The Neumann gap of a polyomino of 24 squares

· · · A · · · ·
· · B C D E · ·
· · F G H I J ·
K L M N · O P Q
R S T · · U V W
· X · · · · · ·

With ∂ψ/∂n = 0 on the boundary of these 24 unit squares, the continuum −∇² has λ₁ = 0. Bound λ₂. How good are the upper bounds from its area and moments?

Bounds are rounded outwards (lower ones down, upper ones up). Widths and ratios come from the printed bounds.

Let m be the mean of ψ on a square. Over adjacent pairs, Σ(m − m′)² ≤ ∫|∇ψ|², and the variance within the squares is at most ∫|∇ψ|²/π². Adding the variances between and within them gives 1/λ₂ ≤ 1/a + 1/π², where a is the gap of the squares' graph Laplacian.

Dropping BF, DH, EI, MN, OP, RS, ST, UV and VW leaves a tree. Join every pair of squares by its path. By Cauchy–Schwarz, 24/a is at most the largest total length of the paths through one link.

link | smaller side | sizes | each side's summed distances to it | total length
GH | HIJOPQUVW | 9, 15 | 24, 38 | 9×15 + 15×24 + 9×38 = 837
HI | IJOPQUVW | 8, 16 | 16, 53 | 8×16 + 16×16 + 8×53 = 808
FG | FKLMRSTX | 8, 16 | 19, 44 | 8×16 + 16×19 + 8×44 = 784
FM | KLMRSTX | 7, 17 | 12, 60 | 7×17 + 17×12 + 7×60 = 743
IJ | JPQVW | 5, 19 | 8, 72 | 5×19 + 19×8 + 5×72 = 607
LM | KLRSX | 5, 19 | 6, 78 | 5×19 + 19×6 + 5×78 = 599
JP | PQVW | 4, 20 | 4, 91 | 4×20 + 20×4 + 4×91 = 524
CG | ABCDE | 5, 19 | 5, 61 | 5×19 + 19×5 + 5×61 = 495
PQ | QW | 2, 22 | 1, 112 | 2×22 + 22×1 + 2×112 = 290
KL | KR | 2, 22 | 1, 100 | 2×22 + 22×1 + 2×100 = 266
LS | SX | 2, 22 | 1, 100 | 2×22 + 22×1 + 2×100 = 266
CD | DE | 2, 22 | 1, 82 | 2×22 + 22×1 + 2×82 = 230
IO | OU | 2, 22 | 1, 82 | 2×22 + 22×1 + 2×82 = 230
QW | W | 1, 23 | 0, 134 | 23 + 134 = 157
KR | R | 1, 23 | 0, 122 | 23 + 122 = 145
SX | X | 1, 23 | 0, 122 | 23 + 122 = 145
PV | V | 1, 23 | 0, 114 | 23 + 114 = 137
DE | E | 1, 23 | 0, 104 | 23 + 104 = 127
OU | U | 1, 23 | 0, 104 | 23 + 104 = 127
MT | T | 1, 23 | 0, 88 | 23 + 88 = 111
AC | A | 1, 23 | 0, 84 | 23 + 84 = 107
BC | B | 1, 23 | 0, 84 | 23 + 84 = 107
GN | N | 1, 23 | 0, 70 | 23 + 70 = 93

So a ≥ 8/279 and λ₂ ≥ 0.0285. The full Laplacian has the diagonal (1, 2, 4, 3, 2, 3, 4, 3, 4, 2, 2, 3, 4, 2, 3, 4, 2, 2, 4, 2, 2, 3, 2, 1). With 0.0771 taken off it, the pivots are 0.923, 1.92, 2.32, 2.49, 1.52, 2.26, 2.68, 1.80, 2.26, 1.48, 1.92, 2.40, 2.84, 0.669, 2.19, 2.33, 1.49, 1.25, 2.04, −0.011, 13.7, 4.68, 1.51, 0.00026. Only T's is negative, so a > 0.0771 and λ₂ ≥ 0.0765. From above, try a bilinear ψ with these corner values:

  ·   ·   ·  −1  −2   ·   ·   ·   ·
  ·   ·  −6  −3   0   6   8   ·   ·
  ·   ·  −7  −6   0   7  13  17   ·
−22 −20 −14  −9  −4  11  17  20  22
−22 −21 −18 −14  −9  19  20  22  22
−22 −22 −20 −18   ·  21  21  22  23
  · −22 −22   ·   ·   ·   ·   ·   ·

Summed from A to X, ∫|∇ψ|² = (22 + 52 + 144 + 256 + 166 + 220 + 256 + 790 + 312 + 148 + 16 + 168 + 244 + 300 + 280 + 76 + 16 + 4 + 52 + 112 + 16 + 16 + 4 + 16)/6 = 1843/3, ∫ψ² = (88 + 1114 + 252 + 508 + 2680 + 3022 + 940 + 820 + 5340 + 10174 + 16264 + 12072 + 6928 + 3066 + 10234 + 14080 + 16648 + 17032 + 14788 + 11080 + 14770 + 16264 + 17824 + 16648)/36 = 53159/9 and ∫ψ = −1/2. Without its mean, ψ gives λ₂ ≤ 0.105. On triangles of diameter h, Crouzeix–Raviart elements with Liu's correction, and conforming linear ones, give these lower and upper bounds:

h | edges | lower | upper | width/upper | time
1 | 160 | 0.083 | 0.105 | 21% | 10 ms
1/2 | 608 | 0.0890 | 0.0974 | 8.6% | 30 ms
1/4 | 2368 | 0.0914 | 0.0947 | 3.5% | 70 ms
1/8 | 9344 | 0.0923 | 0.0937 | 1.5% | 0.6 s (also bounding λ₃ to λ₆)

From the picture's lower left corner, the centroid is (95/24, 17/6), the variances of x and y are 2591/576 and 59/36, and their covariance is 19/72. So x, less its mean, gives λ₂ ≤ 0.223, which is 2.4 times the table's 0.0937. The disc of equal area (Szegő–Weinberger) gives 1.8412²π/24 ≤ 0.444, or 4.7 times.